Delsarte–Yudin and Cohn–Woo three-point bounds for 49 particles on the sphere S⁷ with the image-screened repulsion 1/r − 1/√(r² + 1.44)

N = 49 classical particles lie on the unit sphere in ℝ⁸, and r is the chord between two. The energy E sums 1/r − 1/√(r² + 1.44) over all 1176 pairs, and E₀ is its minimum.

Bounds are rounded outwards (lower ones down, upper ones up). The percentages that pairs and triples leave or close come from the printed bounds.

Write 1/r − 1/√(r² + 1.44) as f(t), with t = x·y = 1 − r²/2. The zonal polynomials of S⁷ are P₁ = t, P₂ = (8t² − 1)/7, P₃ = (10t³ − 3t)/7, P₄ = (40t⁴ − 20t² + 1)/21, P₅ = (56t⁵ − 40t³ + 5t)/21, … By the addition theorem, each structure factor S_k = 1 + (2/49) Σ_pairs P_k(t) is a sum of squares. For h = Σ c_k P_k,
E = 1200.5 c₀ − 24.5 h(1) + Σ_pairs (f − h) + 24.5 Σ_(k≥1) c_k S_k,
so E₀ ≥ 1200.5 c₀ − 24.5 h(1) if h ≤ f and c₁, c₂, … ≥ 0.

Where should h touch f? The uniform moments are ⟨t^j⟩ = 0, 1/8, 0, 3/80, 0, … If S₁ to S_m vanished, a particle's 48 partners would have Σ t^j = 49⟨t^j⟩ − 1 = −1, 41/8, −1, 67/80, −1, … up to j = m. Rule m, the Gauss or Radau quadrature for these sums, puts w partners at each root t of a polynomial. As f's derivatives are nonnegative, its Hermite interpolant there is an h ≤ f. Each has c_k ≥ 0, and proves E₀ ≥ 24.5 Σ w f. The last column is the rule's own 1 + Σ w P_(m+1)(t), which no real configuration can make negative. All entries are calculated from the unrounded t and w.
m | polynomial | t (w) | f(t) | lower bound | S_(m+1)
1 | 48t + 1 | −0.021 (48) | 0.1639 | 192.7 | −5.8
2 | (t + 1)(376t − 33) | −1 (4.79), 0.088 (43.21) | 0.07125, 0.1869 | 206.18 | −5.4
3 | 320t² + 56t − 33 | −0.420 (19.19), 0.245 (28.81) | 0.1100, 0.2317 | 215.235 | −0.26
4 | (t + 1)(330t² + 46t − 33) | −1 (0.24), −0.394 (19.91), 0.254 (27.85) | 0.07125, 0.1126, 0.2347 | 215.502 | 1.6
At m = 5, 50t³ + 280t² + 41t − 28 has a root outside (−1, 1). Rule 4 has S₆ = 2.2, S₇ = 0.18, S₈ = 0.80, S₉ = 1.0, S₁₀ = 1.4, and nothing negative up to k = 18, so by duality those degrees add nothing.

For an explicit h of degree 4, round the nodes to −1, −0.4, −0.4, 0.25, 0.25 (doubled where h is tangent). Calculated unrounded and shown to 6 decimals, f's divided differences are
order 0: 0.071254, 0.111971, 0.111971, 0.233285, 0.233285
order 1: 0.067863, 0.098895, 0.186636, 0.34596
order 2: 0.05172, 0.134986, 0.245113
order 3: 0.066612, 0.169427
order 4: 0.082252
h = 0.071254 + 0.067863(t + 1) + 0.05172(t + 1)(t + 0.4) + 0.066612(t + 1)(t + 0.4)² + 0.082252(t + 1)(t + 0.4)²(t − 0.25)
= 0.167173 + 0.197639t + 0.213571t² + 0.194103t³ + 0.082252t⁴
= 0.196953 + 0.25587 P₁ + 0.22286 P₂ + 0.135872 P₃ + 0.043182 P₄.
Here f − h = (t + 1)(t + 0.4)²(t − 0.25)² f⁽⁵⁾(ξ)/120 ≥ 0, h(1) = 0.85474 and E₀ ≥ 215.50.

Could real particles follow rule 4? Call its shells A, B, C. The polynomials ℓ_a = Σ ℓ_ak P_k that are 1 on shell a and 0 on the others are 0.0329 + 0.1833 P₁ + 1.1504 P₂, 0.3287 − 1.899 P₁ − 2.2277 P₂, 0.6384 + 1.7157 P₁ + 1.0773 P₂. Sums of their products would be uniform averages, so a pair in shell c, at t, would carry 49 Σ ℓ_ak ℓ_bk P_k(t)/n_k − ℓ_a(1)δ_bc − ℓ_b(1)δ_ac triangles with the other sides a and b, where n_k = 1, 8, 35 counts harmonics. The table uses the unrounded t and ℓ, and takes each triangle on one of its sides.
ab on c | Gram determinant | count
AA on A | −4 | −1.033
AB on A | −1.942 | 2.871
AC on A | −0.556 | −2.594
BB on A | −0.619 | −9.844
BC on A | −0.019 | 26.879
CC on A | −0.258 | 3.565
BB on B | 0.414 | 4.436
BC on B | 0.704 | 14.59
CC on B | 0.665 | 12.931
CC on C | 0.839 | 17.577
The count is negative for AA on A, AC on A and BB on A. The count is positive, although a negative determinant forbids the triangle, for AB on A, BC on A and CC on A.

For three distinct particles x, y, z let u = x·y, v = x·z, p = y·z − uv and q = (1 − u²)(1 − v²). The zonal polynomials of the azimuths about x become Q₀ = 1, Q₁ = p, Q₂ = (7p² − q)/6, Q₃ = (3p³ − pq)/2, Q₄ = (33p⁴ − 18p²q + q²)/16, Q₅ = (143p⁵ − 110p³q + 15pq²)/48, … Averaged over triples, M_k[i, j] = 47⟨u^i v^j Q_k⟩ + ⟨u^(i+j) (1 − u²)^k⟩ is positive semidefinite, by the same addition theorem, and the Gram determinant requires q ≥ p². A semidefinite program adds this up to total degree D, and interval arithmetic verifies its bound.
D | moments | nearest shells t (w) with w > 0.06, uncertified | lower bound | seconds
8 | 40 | −1 (0.1), −0.83 (0.2), −0.39 (19.8), 0.25 (27.8) | 215.546 | 0.2
10 | 66 | −0.79 (0.6), −0.39 (18.4), −0.17 (1.7), 0.26 (27.3) | 215.587 | 1.1
12 | 101 | −0.88 (0.1), −0.51 (7.4), −0.31 (13.1), 0.1 (1.6), 0.26 (25.8) | 215.620 | 2.3
14 | 146 | −0.55 (4.5), −0.36 (14.4), −0.15 (1.8), 0.2 (7.3), 0.28 (20) | 215.634 | 13
16 | 203 | …, −0.4 (7), −0.28 (8.4), 0.12 (1.7), 0.26 (24), 0.34 (1.7) | 215.637 | 28

The best of 1000 numerical descents has, numerically, 22 kinds of site, with t from −0.703 to 0.416. Its verified energy gives 215.637 ≤ E₀ ≤ 216.020. Random positions average 240.05, so the correlation energy (the amount that the upper bound saves) is 24.03. Pairs alone leave 2.2% of the correlation energy. Triples close 8.5% of that at D = 8, 16.4% at D = 10, 22.8% at D = 12, 25.5% at D = 14 and 26.1% at D = 16, leaving 1.6%.

At D = 10 the gain over pairs (uncertified) falls to 83% without M₀, 18% without M₁, 40% without M₂ and 34% without M₃. It stays above 95% without any one of q ≥ p², M₄ and M₅. At D = 16, S₁ to S₆ are 0, 0.00020, 0, 0.015, 1.8, 1.8 in the relaxed optimum (where 0 means under 10⁻⁴) and 2.6×10⁻⁷, 0.00079, 0.029, 0.096, 1.8, 1.5 in the trial. On the trial, the certificate's slack comes from penalized triangles (26%), M₃ (26%), M₂ (20%), M₀ (11%), M₁ (9%), M₄ (8%) and smaller terms (under 1%). No pair's slack can exceed the gap, so interval bounds on it show that a ground state has every r ≥ 0.26.